Exactly solvable pieces for the spin-1/2 Heisenberg model on the stacked triakis triangular lattice, J = (1, 1, 1, 1)

Spins 1/2 sit on the infinite stacked triakis triangular lattice (identical layers directly above each other). Its 3D cell has three sites (A, B1, B2), and A(1,0,0) is A shifted by (1,0,0) cells. Each cell's twelve bonds form four symmetry classes:
class 1, J₁ = 1: A–A(1,0,0), A–A(0,1,0), A–A(1,−1,0) (in a layer, making sheets)
class 2, J₂ = 1: A–B1, A–B1(1,0,0), A–B1(0,1,0), A–B2, A–B2(−1,0,0), A–B2(0,−1,0) (in a layer, making sheets)
class 3, J₃ = 1: A–A(0,0,1) (between layers, making chains)
class 4, J₄ = 1: B1–B1(0,0,1), B2–B2(0,0,1) (between layers, making chains)
H = Σ J Sᵢ·Sⱼ counts each bond once, with ħ = 1. Bound the ground-state energy per site, e.

Decimal bounds are rounded outwards (lower ones down, upper ones up). Gaps and percentages come from the printed numbers.

Let cₖ be the mean of ⟨S·S⟩ over class k. The classes have 1, 2, 1/3 and 2/3 bonds per site, so e = c₁ + 2c₂ + (1/3)c₃ + (2/3)c₄. An operator inequality on a small piece, averaged over its symmetry copies, constrains c₁, c₂, c₃ and c₄ in any state. Minimizing e under such constraints gives a lower bound. A piece's sites are numbered as listed, and a sum of spins shares its letter with its quantum number.

Single bonds allow −3/4 ≤ c₁, c₂, c₃, c₄ ≤ 1/4, so e ≥ −3, with the optimum c = (−3/4, −3/4, −3/4, −3/4).

Stars.
(a) On the five-arm star {B1, A, A(−1,0,0), A(0,−1,0), B1(0,0,1), B1(0,0,−1)}, K = S₂+…+S₆ and T = S₁+K give S₁·K = (1/2)T(T+1) − (1/2)K(K+1) − 3/8, with minimum −7/4 at (K, T) = (5/2, 2) (next −5/4 at (3/2, 1), then −3/4 at (1/2, 0)). Its bonds 1–2, 1–3, 1–4 (class 2) and 1–5, 1–6 (class 4) give 3c₂ + 2c₄ ≥ −7/4, which the last optimum's −15/4 violates.
(b) On the 14-arm star {A, B1, B2, A(1,0,0), A(−1,0,0), A(0,1,0), A(0,−1,0), A(0,0,1), A(0,0,−1), B1(1,0,0), B1(0,1,0), B2(−1,0,0), B2(0,−1,0), A(1,−1,0), A(−1,1,0)}, K = S₂+…+S₁₅ and T = S₁+K give S₁·K = (1/2)T(T+1) − (1/2)K(K+1) − 3/8, with minimum −4 at (K, T) = (7, 13/2) (next −7/2 at (6, 11/2), then −3 at (5, 9/2)). Its six class-1, six class-2 and two class-3 bonds give 6c₁ + 6c₂ + 2c₃ ≥ −4, which the last optimum's −21/2 violates.
By (a) and (b), e = (1/3)(3c₂ + 2c₄) + (1/6)(6c₁ + 6c₂ + 2c₃) ≥ −7/12 − 2/3 = −5/4, now at c = (−1/3, −1/4, −1/4, −1/2).

Simplices gain nothing, as c = (−1/4, −1/4, −1/2, −1/2) has the same energy and satisfies the earlier ones and all 3 inequalities kept for these pieces, which aren't listed here.

Complete multipartite pieces gain nothing, as c = (−1/4, −1/4, −1/2, −1/2) still satisfies all 7 inequalities kept for these pieces, which aren't listed here.

Pieces with weighted inner bonds.
(c) On the 6-site piece {A, A(1,0,0), B2, A(0,1,0), B1(1,0,0), A(1,−1,0)}, K = S₃+S₄, L = S₅+S₆, M = K+L and T = S₁+S₂+M give S₁·S₂ + S₁·M + S₂·M + S₅·S₆ + S₃·S₄ = (1/2)T(T+1) − (1/2)M(M+1) + (1/2)L(L+1) + (1/2)K(K+1) − 9/4, with minimum −9/4 at (K, L, M, T) = (0, 0, 0, 0), (0, 1, 1, 0) and (1, 1, 2, 1) (next −5/4), up to swapping like groups of sites. Its five class-1 and six class-2 bonds give 5c₁ + 6c₂ ≥ −9/4, which the last optimum's −11/4 violates.
(d) On the 6-site piece {B1, B1(0,0,1), B1(0,0,−1), A, A(−1,0,0), A(0,−1,0)}, K = S₄+S₅+S₆, L = S₂+S₃+K and T = S₁+L give 3S₁·L + S₄·S₅ + S₄·S₆ + S₅·S₆ = (3/2)T(T+1) − (3/2)L(L+1) + (1/2)K(K+1) − 9/4, with minimum −9/2 at (K, L, T) = (1/2, 3/2, 1) and (3/2, 5/2, 2) (next −3 at (1/2, 1/2, 0) and (3/2, 3/2, 1)). Its bonds 4–5, 4–6, 5–6 (class 1), 1–4, 1–5, 1–6 (class 2) and 1–2, 1–3 (class 4), counted with their weights, give 3c₁ + 9c₂ + 6c₄ ≥ −9/2, which the last optimum's −6 violates.
The new optimum also rests on pieces of an earlier kind.
(e) On the three-arm star {A, B1, A(0,0,1), A(0,0,−1)}, K = S₂+S₃+S₄ and T = S₁+K give S₁·K = (1/2)T(T+1) − (1/2)K(K+1) − 3/8, with minimum −5/4 at (K, T) = (3/2, 1) (next −3/4 at (1/2, 0), then 1/4 at (1/2, 1)). Its bonds 1–2 (class 2) and 1–3, 1–4 (class 3) give c₂ + 2c₃ ≥ −5/4, which the last optimum's −5/4 just meets.
(f) On the eight-arm star {A, B1, B2, A(0,0,1), A(0,0,−1), B1(1,0,0), B1(0,1,0), B2(−1,0,0), B2(0,−1,0)}, K = S₂+…+S₉ and T = S₁+K give S₁·K = (1/2)T(T+1) − (1/2)K(K+1) − 3/8, with minimum −5/2 at (K, T) = (4, 7/2) (next −2 at (3, 5/2), then −3/2 at (2, 3/2)). Its bonds 1–2, 1–3, 1–6, 1–7, 1–8, 1–9 (class 2) and 1–4, 1–5 (class 3) give 6c₂ + 2c₃ ≥ −5/2, which the last optimum's −5/2 just meets.
By (e), (f), (c) and (d), e = (4/25)(c₂ + 2c₃) + (1/150)(6c₂ + 2c₃) + (2/15)(5c₁ + 6c₂) + (1/9)(3c₁ + 9c₂ + 6c₄) ≥ −1/5 − 1/60 − 3/10 − 1/2 = −61/60, now at c = (−3/20, −1/4, −1/2, −3/10).

Trial states give upper bounds.
Point the spins in a plane, with A at 0°, B1 at 120°, B2 at 240°, and turn them by 60°, 120° and 180° per cell along the three axes. Then c₁ = (1/6)cos 60° + (1/12)cos 120°, c₂ = (1/6)cos 120° + (1/12)cos 180°, c₃ = (1/4)cos 180° and c₄ = (1/4)cos 180°, so e ≤ −13/24 < −0.5416.
Put B1 and B2 down and A up, reversing with each step along the third axis. Then 0 of 3, 6 of 6, 1 of 1 and 2 of 2 bonds are antiparallel, so c = (1/4, −1/4, −1/4, −1/4) and e ≤ −1/2 = −0.5.
On each antiparallel bond, with i up and j down, now apply exp(−2iθ SˣᵢSʸⱼ), and write s = sin θ, u = cos θ. These gates commute, and a partner of spin S shortens a site's mean spin by u^(2S). Summing 2S over a site's partners gives m = 8 (A) and 5 (B1, B2). With g = uᵐ⁻¹, a gated bond's ⟨S·S⟩ is multiplied by gᵢgⱼ + s(gᵢ + gⱼ), and any other's by u^(2S) for each partner that its ends don't share:
  c₁ = (1/4)u¹²
  c₂ = −(1/4)u¹¹ − (1/4)su⁴ − (1/4)su⁷
  c₃ = −(1/4)u¹⁴ − (1/2)su⁷
  c₄ = −(1/4)u⁸ − (1/2)su⁴
At s = 0.23, c ≈ (0.1804, −0.2845, −0.2660, −0.3043) and e ≤ −0.6801.

Each row keeps the pieces above it, except in the last column. Gaps run from the exact fractions above to the −0.6801 of the gated state, relative to its magnitude.
pieces added | inequalities kept for these pieces (the strongest for each left side) | e ≥ | gap | e ≥ from these and single bonds
single bonds | 8 | −3.0000 | 341% | −3.0000
stars | 22 | −1.2500 | 84% | −1.2500
simplices | 3 | −1.2500 | 84% | −1.5000
complete multipartite pieces | 7 | −1.2500 | 84% | −1.8334
pieces with weighted inner bonds | 54 | −1.0167 | 49% | −1.0527
The last column also rests on:
  c₁ + 2c₂ ≥ −3/4, from equal weights on the triangle {A, B1, A(0,−1,0)}
  2c₂ + c₃ + c₄ ≥ −2, from equal weights on the square {A, B1(0,0,1), B1, A(0,0,1)} (opposite corners first)
  2c₁ + 4c₂ ≥ −5/2, from equal weights on the complete bipartite graph of 2 + 3 sites {A, A(1,0,0), B2, A(0,1,0), B1(1,0,0)}
  4c₁ + 4c₂ ≥ −3, from equal weights on the complete bipartite graph of 2 + 4 sites {A, A(1,0,0), B2, A(0,1,0), B1(1,0,0), A(1,−1,0)}
  2c₁ + 3c₂ + 2c₃ ≥ −9/4, from weights 2 (1–2, 1–3, 1–4) and 1 (3–4) on the tailed triangle {A, A(0,0,1), B1, A(−1,0,0)}
  6c₁ + 11c₂ ≥ −15/4, from weights 3 (4–5) and 2 (1–2, 1–3, 1–4, 1–5, 2–3, 2–4, 2–5) on the 5-site piece {A, A(1,0,0), B1(1,0,0), B2, A(0,1,0)}
  for simplices, e = (1/3)c₃ + (2/3)c₄ + (c₁ + 2c₂) ≥ −1/4 − 1/2 − 3/4 = −3/2
  for complete multipartite pieces, e = (1/3)c₄ + (1/3)(2c₂ + c₃ + c₄) + (1/6)(2c₁ + 4c₂) + (1/6)(4c₁ + 4c₂) ≥ −1/4 − 2/3 − 5/12 − 1/2 = −11/6
  for pieces with weighted inner bonds, e = (1/6)(2c₁ + 3c₂ + 2c₃) + (1/38)(6c₁ + 11c₂) + (2/57)(5c₁ + 6c₂) + (1/9)(3c₁ + 9c₂ + 6c₄) ≥ −3/8 − 15/152 − 3/38 − 1/2 = −20/19
Of the inequalities kept in all rows together, 74 aren't printed above, as no bound in the table needs them.

So −1.0167 ≤ e ≤ −0.6801. The gated state leaves slack 0.4335 in (e), 0.2610 in (f), 1.4450 in (c) and 0.6549 in (d). Multiplied by 4/25, 1/150, 2/15 and 1/9, that is 21%, 1%, 57% and 22% of the gap of 0.3366 (101% in all, owing to rounding). With e ≤ −0.6801, single bonds and the lettered inequalities force c₂ ≥ −0.500; c₄ ≤ 0.205.

Varying J₂ alone also uses:
  2c₃ ≥ −1, from equal weights on the two-arm star {A, A(0,0,1), A(0,0,−1)}
  2c₄ ≥ −1, from equal weights on the two-arm star {B1, B1(0,0,1), B1(0,0,−1)}
  3c₁ + 9c₂ ≥ −3, from weights 3 (1–2, 1–3, 1–4) and 1 (2–3, 2–4, 3–4) on the tetrahedron {B1, A, A(−1,0,0), A(0,−1,0)}
  6c₁ + 11c₂ ≥ −15/4, as above
  15c₁ + 4c₃ ≥ −17/4, from weights 2 (1–2, 1–3, 1–4, 1–5, 1–6, 1–7, 1–8, 1–9) and 1 (4–5, 6–7, 8–9) on the 9-site piece {A, A(0,0,1), A(0,0,−1), A(1,0,0), A(0,1,0), A(−1,0,0), A(−1,1,0), A(0,−1,0), A(1,−1,0)}
The bound is then a broken line:
J₂ | optimal c | e ≥
0 to 1/2 | (−3/20, −7/60, −1/2, −1/2) | −13/20 − (7/30)J₂
1/2 to 7/5 | (−3/20, −1/4, −1/2, −3/10) | −31/60 − (1/2)J₂
7/5 to 29/18 | (−9/76, −21/76, −8/19, −21/76) | −101/228 − (21/38)J₂
29/18 to 2 | (−1/28, −9/28, −2/7, −1/4) | −25/84 − (9/14)J₂